Weighted cluster bounds for the Hubbard model on a chain with pentagons and four sites per cell at n = 1/4

Spin-½ electrons move on an infinite one-dimensional lattice with sites A, B, C and D in each cell. Each cell's bonds, with the far end's cell offset in brackets, are of three types:
  α: A–C, B–D
  β: B–C, C–B(1)
  γ: A–A(1), D–D(1)
Each site has three bonds.

  H = −Σ_bonds t T_ij + Σ_sites U d_i,

with T_ij = Σ_σ (c†_iσ c_jσ + h.c.), n_i = n_i↑ + n_i↓ and d_i = n_i↑ n_i↓. Here t = 1 and U = 4. There are n = 1/4 electrons per site, or 1 per cell, and e is the ground-state energy per site. How well do clusters of 2 to 8 sites, and stars, bound e from below?

Bounds are rounded outwards (lower ones down, upper ones up), and levels are rounded down unless marked “about”; a tiny safety margin can shift even round values. Unless stated otherwise, gaps and percentages come from the printed numbers.

Single bonds. Sharing each site's terms equally among its bonds writes H − μ Σ n_i, with μ = −3, as a sum of two-site operators h.
  α, 2 per cell (1 = A, 2 = C): h = −T_12 + (4/3)(d_1 + d_2) + (n_1 + n_2). With N = 0 to 4 electrons the lowest levels are 0, 0, 8/3 − (2/3)√10 ≥ 0.5584, 10/3 and 20/3.
  β, 2 per cell (1 = B, 2 = C): the same h as α.
  γ, 2 per cell (1 = A, 2 = A): the same h as α.
A cell has ⟨Σ n_i⟩ = 1, so e ≥ [2 × (0) + 2 × (0) + 2 × (0) − 3]/4 = −0.7500.

Stars. Give each site its own terms, with μ = −1.5, and half of each of its bonds. Its neighbours then enter through a single orbital 2, with hopping ½√(Σt²).
  A and D: Σt² = 3 × 1², so h = −√0.75 T_12 + 4 d_1 + 1.5 n_1, with lowest levels 0, 0.75 − 0.25√21 ≥ −0.3957, −0.7350, 4.25 − 0.25√133 ≥ 1.3668 and 7 for N = 0 to 4.
  B and C: Σt² = 3 × 1², so h = −√0.75 T_12 + 4 d_1 + 1.5 n_1, with lowest levels 0, 0.75 − 0.25√21 ≥ −0.3957, −0.7350, 4.25 − 0.25√133 ≥ 1.3668 and 7 for N = 0 to 4.
So e ≥ [2 × (−0.7350) + 2 × (−0.7350) − 1.5]/4 = −1.1100.

Upper bounds come from trial states. Uncorrelated sites, filled at random so as to minimize just the on-site terms, have energy 0. A Hartree–Fock state (local spins up to 0.05, a net spin of 0.02 per site) gives e ≤ −0.5934. Matrix-product states of bond dimension 16, 40 and 100 give e ≤ −0.6040, −0.6136 and −0.6172. A gap is the distance from a lower bound to −0.6172, relative to the energy 0.6172 gained over the uncorrelated sites.

Anderson's clusters. Averaging a ground state over the lattice's symmetries keeps its energy and gives equivalent terms equal means. The equivalent sites are A ~ D and B ~ C. So if a cluster operator h has the same total coefficient, for each type of term, as one cell of H − μ Σ n_i, then 4e − μ = ⟨h⟩, which is at least the lowest level λ of h over all sectors of particle number and Sᶻ. Each bound has its own best μ, and a cluster's means refer to a mixture of the lowest states of h with the right density. Several clusters (I, II, …) may share h, and then their λ add. In equal sharing, each of them counts once for every symmetric copy that it has per cell. The table gives the lower bound on e when each total is shared equally, and when the shares are optimized. Sites are named by position, so B1 is site B of cell 1.
row | sites | shape | bonds | largest sector | equal weights | optimized | gap | seconds
(a) | A0 B0 C0; A0 C0 A1 | path; path | 1α 1β; 1α 1γ | 9 | −0.8386 | −0.7501 | 22% | 0.1
(b) | A0 C0 A1 B1 | path | 1α 1β 1γ | 36 | −0.8091 | −0.7501 | 22% | <0.1
(c) | A0 C0 A1 B1 C1 | 5-ring | 2α 2β 1γ | 100 | −0.7263 | −0.7263 | 18% | 0.1
(d) | A0 B0 C0 A1 B1 | tree | 1α 2β 1γ | 100 | −0.8619 | −0.7278 | 18% | 0.1
(e) | A0 B0 C0 D0 B1 D1 | 5-ring, one dangling site | 3α 2β 1γ | 400 | −0.8131 | −0.7196 | 17% | 0.3
(f) | A0 A1 B1 C1 A2 B2 | tree | 1α 2β 2γ | 400 | −0.9428 | −0.7164 | 16% | 0.3
(g) | A0 B0 C0 D0 A1 B1 D1 | 5-ring, two dangling sites | 3α 2β 2γ | 1225 | −0.7374 | −0.7171 | 16% | 1
(h) | A0 B0 C0 D0 B1 C1 D1 | 5-ring, two dangling sites | 3α 3β 1γ | 1225 | −0.8368 | −0.7168 | 16% | 2
(i) | A0 B0 C0 D0 A1 B1 C1 D1 | two 5-rings | 4α 3β 2γ | 4900 | −0.7288 | −0.7166 | 16% | 8
(j) | A0 B0 C0 A1 B1 C1 D1 B2 | 5-ring, three dangling sites | 3α 4β 1γ | 4900 | −0.8622 | −0.7160 | 16% | 8
With equal weights (d), (e), (f), (g), (h), (i) and (j) each lose to some smaller cluster. Optimized, (e) with 6 sites beats every equal-weight row. At equal size, optimized (f) beats (e) and (j) beats (i) despite having fewer bonds.

Number the sites as listed, from 1. Row (d) has bonds α 13, β 23 35, γ 14. Its optimized weights, at μ = −2.52, round to
  h = −2 T_13 − 2(T_23 + T_35)/2 − 2 T_14 + 5.8 d_1 + 2.2 d_4 + 3.03(d_2 + d_5)/2 + 4.97 d_3 + 3.39 n_1 + 1.65 n_4 + 1.41(n_2 + n_5)/2 + 3.63 n_3.
With 0, 1, 2, … electrons the lowest levels are about 0.00, −0.391, −0.391, 0.41, 1.59, 3.42, 5.54, 9.95, 15.29, 24.84, 36.16. The proved minimum gives e ≥ [−0.3911 − 2.52]/4 ≥ −0.7278.

Row (e) has bonds α 13 24 56, β 23 35, γ 46. Its optimized weights, at μ = −2.62, round to
  h = −0.57 T_13 − 1.43(T_24 + T_56)/2 − 2(T_23 + T_35)/2 − 2 T_46 + 1.19 d_1 + 6.81(d_4 + d_6)/2 + 4.6(d_2 + d_5)/2 + 3.4 d_3 + 0.42 n_1 + 4.82(n_4 + n_6)/2 + 2.97(n_2 + n_5)/2 + 2.27 n_3.
The levels are about 0.00, −0.257, −0.259, 0.25, 1.40, 3.10, 5.06, 7.43, 10.71, 15.85, 22.34, 29.02, 36.96. The proved minimum gives e ≥ [−0.2590 − 2.62]/4 ≥ −0.7198. A separate certificate, not shown, has less rounded coefficients, and its own minimum over all particle numbers gives −0.7196.

Row (f) has bonds α 24, β 34 46, γ 12 25. In its certificate, at μ = −2.57, h is the sum over rows of the coefficient times the average of the operators.
operators | equal share | mean at equal shares (uncertified) | optimized coefficient, rounded
d_i on A and D, total 8:
  d_1, d_5 | 2/3 | 0.0009 | 2.58
  d_2 | 1/3 | 0.04 | 5.42
d_i on B and C, total 8:
  d_3, d_6 | 2/3 | 0.0009 | 2.58
  d_4 | 1/3 | 0.04 | 5.42
n_i on A and D, total 5.14:
  n_1, n_5 | 2/3 | 0.10 | 1.63
  n_2 | 1/3 | 0.55 | 3.51
n_i on B and C, total 5.14:
  n_3, n_6 | 2/3 | 0.10 | 1.63
  n_4 | 1/3 | 0.55 | 3.51
The terms that leave no choice add −2 T_24 − 2(T_34 + T_46)/2 − 2(T_12 + T_25)/2.
The levels are about 0.00, −0.294, −0.297, 0.31, 1.03, 2.42, 3.92, 5.92, 7.92, 11.57, 16.04, 25.41, 36.56. The proved minimum gives e ≥ [−0.2970 − 2.57]/4 ≥ −0.7168. A separate certificate with less rounded coefficients gives −0.7164. Equal weights let ⟨n_4⟩ exceed ⟨n_3⟩ by 0.45, and the optimum brings both to about 0.25.

Reweighting (f) gains 0.2264, or 70% of its gap at equal weights. By the unrounded bounds of separate runs, reweighting only n_i gives 98% of that gain and only d_i gives 32%.

The gap 0.0992 of (f) splits among the terms of H by the difference of their uncertified means:
term | coefficient per site | mean in the bound | in the best trial state | part of the gap
T_ij on α bonds | −0.5 | 0.4905 | 0.4352 | 0.0277
T_ij on β bonds | −0.5 | 0.4907 | 0.4372 | 0.0268
T_ij on γ bonds | −0.5 | 0.4907 | 0.4007 | 0.0450
d_i on A and D | 2 | 0.0049 | 0.0045 | −0.0008
d_i on B and C | 2 | 0.0049 | 0.0052 | 0.0006
These approximate parts add up to 0.0993.

Result: −0.7160 ≤ e ≤ −0.6172, a gap of 16%. The lower bound comes from row (j), by a separate certificate that is not shown. The best mean-field energy found, −0.5934, is too high by 0.0238 to 0.1226.